Lower bounds from spin-reflection positivity for a 12-site piece of the triangular lattice in the attractive Hubbard model

The sites, with one orbital each, lie on a triangular grid:

   1   2       3   4
 5       6   7       8
   9  10      11  12

The 13 nearest-neighbour bonds are 1–2, 3–4, 6–7, 9–10, 11–12, 1–5, 2–6, 3–7, 4–8, 5–9, 6–10, 7–11 and 8–12. The Hamiltonian is H = −t Σ hᵢⱼ + U Σ nᵢ↑nᵢ↓, where hᵢⱼ = Σσ (c†ᵢσ cⱼσ + h.c.) hops along a bond. Here t = 1 and U = −1, so energies are in units of t.

E(N) is the lowest energy of this finite lattice model with N electrons. We certify E(4) and its even neighbours.

Bounds are rounded outwards (lower ones down, upper ones up), unless marked ≈. Differences and percentages come from the printed numbers.

Every multiplet of 4 electrons has a state with two of each spin. Its amplitudes form a 66×66 matrix W, indexed by the up and down occupations a and b. H acts as L(W) = TW + WT + D∘W, where T is the one-body operator for two spinless fermions, ∘ multiplies entries and D(a, b) = −a·b. So D is minus a Gram matrix.

Replacing a Hermitian W by |W| can't raise that term and changes no other, so some lowest state has W₀ ⪰ 0 (Lieb). If W ≻ 0 and L(W) ⪰ eW, then E(4) tr(W₀W) = tr(W₀L(W)) ≥ e tr(W₀W). This matrix form of Barta's bound needs only 66×66 factorizations for 4,356 amplitudes. The one-electron levels are ±2.2784, ±1.8912, ±1.3174, ±1 (twice) and ±0.7046. W = 1 has L(W) = 2T − 2, so the lowest two give e ≈ 2×(−4.1696) − 2 = −10.3392. The best determinant found gives −8.69141 and a converged Lanczos vector −8.77540. Errors below are measured from the latter, as shares of the correlation energy between the two, 0.08399.

The matrix exp(−βT) is a number-projected BCS state, and multiplying its entries by exp(−gD), a Gutzwiller factor, keeps it positive. With tr W² = 1 and δ = 10⁻⁷ added to the diagonal, the largest e and the Rayleigh quotient bracket E(4) (a dash is below −100):

β | g = 0 | g = 0.05 | g = 0.1 | g = 0.2 | g = 0.3
0.3 | [−9.53, −5.8] | [−9.55, −5.6] | [−9.57, −5.5] | [−9.62, −5.2] | [−9.66, −5.0]
0.5 | [−9.26, −7.0] | [−9.29, −6.9] | [−9.31, −6.8] | [−9.36, −6.6] | [−9.41, −6.3]
0.7 | [−9.11, −7.6] | [−9.13, −7.6] | [−9.15, −7.5] | [−9.20, −7.3] | [−9.25, −7.1]
1.5 | [–, −8.46] | [−27, −8.47] | [−11.4, −8.46] | [−8.93, −8.41] | [−8.96, −8.32]
3 | [–, −8.709] | [−37, −8.731] | [−20, −8.746] | [−12.0, −8.748] | [−10.0, −8.713]
10 | [–, −8.687] | [−53, −8.712] | [−34, −8.730] | [−28, −8.747] | [−26, −8.732]

The best lower bound here, at β = 1.5 and g = 0.2, errs by 184%, and the best upper bound, at β = 3 and g = 0.2, by 33%. The latter state's own lower bound is worse than that of W = 1. Lanczos vectors grown from W = 1 needn't be positive, so δ is tuned for their lower bounds.

steps | least eigenvalue of W | δ | E(4) ≥ | error | E(4) ≤ | error
4 | −0.05 | 0.1 | −9.24 | 553% | −7.758 | >1000%
8 | −0.008 | 0.1 | −8.94 | 196% | −8.731 | 53%
12 | −0.001 | 0.03 | −8.858 | 98% | −8.7743 | 1.3%
16 | 2×10⁻⁵ | 0.001 | −8.7844 | 11% | −8.77539 | 0.012%

After 52 Lanczos steps, W's eigenvalues begin 0.981, 0.110, 0.082, 0.082 and 0.074. With δ = 10⁻⁷ it proves −8.77541 ≤ E(4) ≤ −8.77540, in 0.03 s. Other sectors go the same way.

N | size of W | free electrons | E(N) ≥ | E(N) ≤ | E(N) − E(N − 2)
2 | 12 | −4.5568 | −4.7262 | −4.7261 | –
4 | 66 | −8.3392 | −8.7755 | −8.7754 | [−4.0494, −4.0492]
6 | 220 | −10.9740 | −11.9583 | −11.9582 | [−3.1829, −3.1827]
8 | 495 | −12.9740 | −14.6410 | −14.6409 | [−2.6828, −2.6826]

So at N = 4 the next pair costs 0.8663 to 0.8667 more than the last, against 1.1476 for free electrons.